Certified bond orders and charges of isoindole in the Pariser–Parr–Pople model

The molecule is C₈H₇N, with the SMILES c1ccc2c[nH]cc2c1. Its nine heavy atoms, numbered in that order, have one π orbital each, and the 10 bonds are 1–2–…–9, 1–9 and 4–8. The Hamiltonian is H = −t Σ hᵢⱼ + Σ εᵢnᵢ + U Σ nᵢ↑nᵢ↓ + Σ Vᵢⱼ(nᵢ − zᵢ)(nⱼ − zⱼ), where hᵢⱼ = Σσ (c†ᵢσ cⱼσ + h.c.) hops along a bond. Here t = 2.4 eV and U = 8 eV. The site energy εᵢ is −8 eV on nitrogen 6, and 0 elsewhere. The core charge zᵢ is 2 on atom 6, and 1 elsewhere. The geometry is idealized as flat, with bonds of 1.4 Å and regular rings. The last sum has each pair of atoms once. At r Å apart, Vᵢⱼ is the screened form U/(2√(1 + 0.6117r²)) rounded to 0.01 eV, which at the shortest distances gives 2.70 eV at 1.40 Å, 1.97 eV at 2.265 Å and 1.87 eV at 2.42 Å.

Consider the lowest state of this finite lattice model with 10 π electrons and total spin S = Sᶻ = 0, or the equal mixture if there are several. We bound its expectation values of 12 local operators X, such as h₁₉, n₆, n₃↑n₃↓ and S₁·S₉. A bond's order is ⟨hᵢⱼ⟩/2.

Bounds are rounded outwards (lower ones down, upper ones up). Ratios and percentages come from the printed numbers.

The Hückel levels are −9.364, −5.048, −2.884, −2.864, −0.708, 1.371, 3.108, 3.124 and 5.264 eV, so 10 free electrons close a shell below a gap of 2.079 eV. Atom by atom, the frontier orbitals are (0.26, −0.26, −0.34, 0.16, 0.54, 0, −0.54, −0.16, 0.34) at −0.708 eV and (0.27, 0.27, −0.42, −0.03, 0.47, −0.24, 0.47, −0.03, −0.42) at 1.371 eV. A Lanczos vector of spin 0 over 15,876 determinants shows that the lowest singlet has ⟨H⟩ ≤ −25.7929 eV, against −24.1368 eV for the best determinant found, a correlation energy of 1.6561 eV. So that singlet's ⟨X⟩ lies between the least and greatest values over all moments that obey its ceiling on ⟨H⟩, make ⟨A†B⟩ a positive semidefinite matrix, and have ⟨A†Z⟩ = 0 for Z = Σnᵢ − 10 and the total Sᶻ and S⁺. They are also invariant under spin rotations and the symmetry (1↔2, 3↔9, 4↔8, 5↔7). A and B run over 1, cᵢσ, nᵢ, nᵢ↑nᵢ↓, cᵢ↑cᵢ↓ and the spins Sᵢ and the families below, together with adjoints, spin-rotated images and i ↔ j.

level | added | moments | ⟨H⟩ ≥ | room under the ceiling | room/correlation energy | seconds for all X
1 | nᵢ↓cᵢ↑ on the 9 atoms | 202 | −27.7490 | 1.9561 | 118% | 2.0
2 | c†c and cc on all 36 pairs (the D, Q and G conditions) | 1110 | −26.0937 | 0.3008 | 18% | 66
3 | Sᶻᵢcⱼ↑ + S⁻ᵢcⱼ↓ on the 10 bonds; nᵢcⱼ↑ on the 10 bonds; c†ⱼ↓cᵢ↑cᵢ↓ on the 10 bonds | 1991 | −25.9985 | 0.2056 | 12% | 150
4 | stationarity conditions, ⟨[H, A†B]⟩ = 0, true of any eigenstate, for A and B of the form cᵢ↑ or nᵢ↓cᵢ↑ | 2043 | −25.9966 | 0.2037 | 12% | 170

Each end of each interval on ⟨X⟩ has its own verified certificate.

X | free electrons | level 1 | level 2 | level 3 | level 4 | symmetry-averaged trial state
h₁₂ | 1.121 | [−0.08, 1.91] | [0.60, 1.47] | [0.684, 1.394] | [0.831, 1.264] | 1.037
h₁₉ | 1.519 | [0.37, 1.90] | [1.01, 1.65] | [1.096, 1.614] | [1.192, 1.524] | 1.414
h₃₄ | 1.003 | [0.15, 1.69] | [0.62, 1.27] | [0.680, 1.216] | [0.809, 1.085] | 0.928
h₄₅ | 1.398 | [0.29, 1.78] | [0.87, 1.50] | [0.940, 1.452] | [1.053, 1.340] | 1.237
h₄₈ | 0.887 | [−0.13, 1.72] | [0.53, 1.28] | [0.604, 1.221] | [0.754, 1.066] | 0.945
h₁₉ − h₃₄ | 0.516 | [−1.08, 1.57] | [−0.16, 0.95] | [−0.047, 0.871] | [0.186, 0.650] | 0.486
n₃ | 1.004 | [0.64, 1.42] | [0.87, 1.16] | [0.897, 1.133] | [0.982, 1.049] | 1.012
n₆ | 1.824 | [1.06, 1.99] | [1.42, 1.83] | [1.464, 1.799] | [1.557, 1.716] | 1.647
n₃↑n₃↓ | 0.252 | [0.00, 0.47] | [0.080, 0.262] | [0.097, 0.247] | [0.121, 0.216] | 0.171
n₆↑n₆↓ | 0.832 | [0.16, 0.99] | [0.46, 0.84] | [0.499, 0.805] | [0.566, 0.741] | 0.666
S₁·S₉ | −0.216 | [−0.68, 0.68] | [−0.47, −0.18] | [−0.441, −0.208] | [−0.419, −0.230] | −0.334
S₅·S₆ | −0.050 | [−0.59, 0.59] | [−0.193, −0.039] | [−0.174, −0.051] | [−0.161, −0.061] | −0.104

Level 3 proves that the interaction lowers ⟨n₃↑n₃↓⟩. Level 4 proves that bond 1–9 has a higher order than 3–4 and that the interaction lowers ⟨S₁·S₉⟩. No level proves that atom 3 has a negative π charge, as in the trial state. Subtracting level 4's intervals of h₁₉ and h₃₄ would give [0.107, 0.715], 1.31 times as wide as bounding the difference itself. Stationarity narrows the intervals by 19% for S₅·S₆ up to 72% for n₃.

A worse trial state raises the ceiling. At level 3 the interval for h₃₄ then grows like this:

ceiling raised by | room | interval | width/√room
0 | 0.2056 | [0.680, 1.216] | 1.2
0.2 | 0.4056 | [0.565, 1.316] | 1.2
0.6 | 0.8056 | [0.402, 1.449] | 1.2
3 | 3.2056 | [−0.166, 1.817] | 1.1

From the first row to the third, the width goes as the room to the power 0.49, near the ½ expected if the least energy at fixed ⟨X⟩ is quadratic in ⟨X⟩.